Three spinless fermions in a harmonic trap with a barrier, in one dimension

Three spinless fermions (ħ = m = 1) move in the continuum on the whole line, in the potential v(x) = 0.125x² + 3 exp(−x²/0.25). They have the softened dipolar repulsion w(r) = 2/(r² + 0.5625)^(3/2). E is the lowest level, and E′ the second level.

Bounds, including those on orbital energies and Onsager's cost, are rounded outwards (lower ones down, upper ones up). Gaps come from the printed numbers.

Cutting the line at ±8 with Neumann conditions can only lower E, and v ≥ 8.000 outside. With one, two or three particles out there, their repulsion dropped and the rest bounded as below, the energy is at least 1.671 + 8.000 = 9.671, 0.749 + 2 × 8.000 = 16.749 or 3 × 8.000 = 24.000. So a lower bound for |x| < 8 holds on the whole line, up to 9.671.

Inside the cuts, orbitals 1 to 7 have energies of at least 0.749, 0.833, 1.689, 1.857, 2.607, 2.866, 3.530. Dropping w gives E ≥ 0.749 + 0.833 + 1.689 = 3.271.

Onsager: w is positive definite, so the three particles with countercharges 0.4, 0.4 and 0.4 at −2.5, 0 and 2.5 have energy ≥ 0, self-terms included. In place of their repulsion, v gains 0.4w(|x + 2.5|) + 0.4w(|x|) + 0.4w(|x − 2.5|), at a cost of ½(3 + 0.4² + 0.4² + 0.4²)w(0) + 0.32w(2.5) + 0.16w(5) ≤ 8.288. The new levels inside the cuts give E ≥ 1.648 + 1.727 + 2.580 − 8.288 = −2.333, worse than dropping w.

A preliminary trial state gives E ≤ 3.94. Bazley's inequality w ≥ P[P(w + c)⁻¹P]⁻¹P − c holds for any projection P and shift c > 0. If P keeps the orbital products with energy under the cutoff 3.94 + 3c, all others stay at or above 3.94, and a finite matrix gives the bound. Projected singly, the pairs in the orbitals (1,2,3), even or odd under exchange, would trade means for harmonic means:
pair | number | ⟨w⟩ | 1/⟨1/(w + 0.05)⟩ − 0.05
(1,2) odd | 1 | 1.164 − 1.063 ≈ 0.101 | 0.057
(1,3) odd | 1 | 0.731 − 0.397 ≈ 0.334 | 0.091
(2,3) odd | 1 | 0.731 − 0.339 ≈ 0.392 | 0.087
First order is about 3.271 + 0.101 + 0.334 + 0.392 ≈ 4.098. The cutoff 4.09 keeps two states and gives 3.642. The best trial state's main configurations in the first eight orbitals have these uncertified weights.
orbitals | energy | in that matrix's lowest state | in the best trial state
(1,2,3) | 0.749 + 0.833 + 1.689 = 3.271 | 1.0000 | 0.9046
(1,2,5) | 0.749 + 0.833 + 2.607 = 4.189 | left out | 0.0525
(1,3,4) | 0.749 + 1.689 + 1.857 = 4.295 | left out | 0.0173
(1,4,5) | 0.749 + 1.857 + 2.607 = 5.213 | left out | 0.0067
(2,4,6) | 0.833 + 1.857 + 2.866 = 5.556 | left out | 0.0041
(1,2,7) | 0.749 + 0.833 + 3.530 = 5.112 | left out | 0.0027
(1,3,6) | 0.749 + 1.689 + 2.866 = 5.304 | left out | 0.0018
all others | – | under 0.0005 | 0.0103

Rayleigh–Ritz with walls at ±8 gives upper bounds, and gaps are relative to w's effect, 0.659.
c | cutoff | Neumann states | lower | upper | gap | time
0.05 | 4.09 | 2 | 3.64 | 4.10 | 70% | 50 ms
0.15 | 4.39 | 5 | 3.74 | 4.02 | 42% | 50 ms
0.5 | 5.44 | 13 | 3.85 | 3.98 | 20% | 50 ms
1 | 6.94 | 32 | 3.898 | 3.951 | 8.0% | 60 ms
2 | 9.94 | 135 | 3.922 | 3.934 | 1.8% | 90 ms
3 | 12.94 | 345 | 3.9272 | 3.9313 | 0.62% | 0.16 s
5 | 18.94 | 1070 | 3.92944 | 3.93020 | 0.12% | 1.1 s
So 3.92944 ≤ E ≤ 3.93020. The trial state has ⟨Σw⟩ ≈ 0.526 and largest natural occupations 0.993, 0.984, 0.978, 0.019.

The same method encloses the other states.
state | bound without w (inside the cuts) | main orbitals and weight | lower | upper | minus E
second level | 3.439 | (1,2,4), 91% | 4.06213 | 4.06281 | [0.13193, 0.13337]
third level | 4.189 | (1,2,5), 70% | 4.80754 | 4.80834 | [0.87734, 0.87890]

Other repulsions give:
w | E | E′ − E
0.2/(r² + 0.5625)^(3/2) | [3.35235, 3.35261] | [0.16323, 0.16373]
0.5/(r² + 0.5625)^(3/2) | [3.4653, 3.4665] | [0.1560, 0.1583]
1/(r² + 0.5625)^(3/2) | [3.6363, 3.6390] | [0.1451, 0.1504]
3/(r² + 0.5625)^(3/2) | [4.1684, 4.1718] | [0.1183, 0.1248]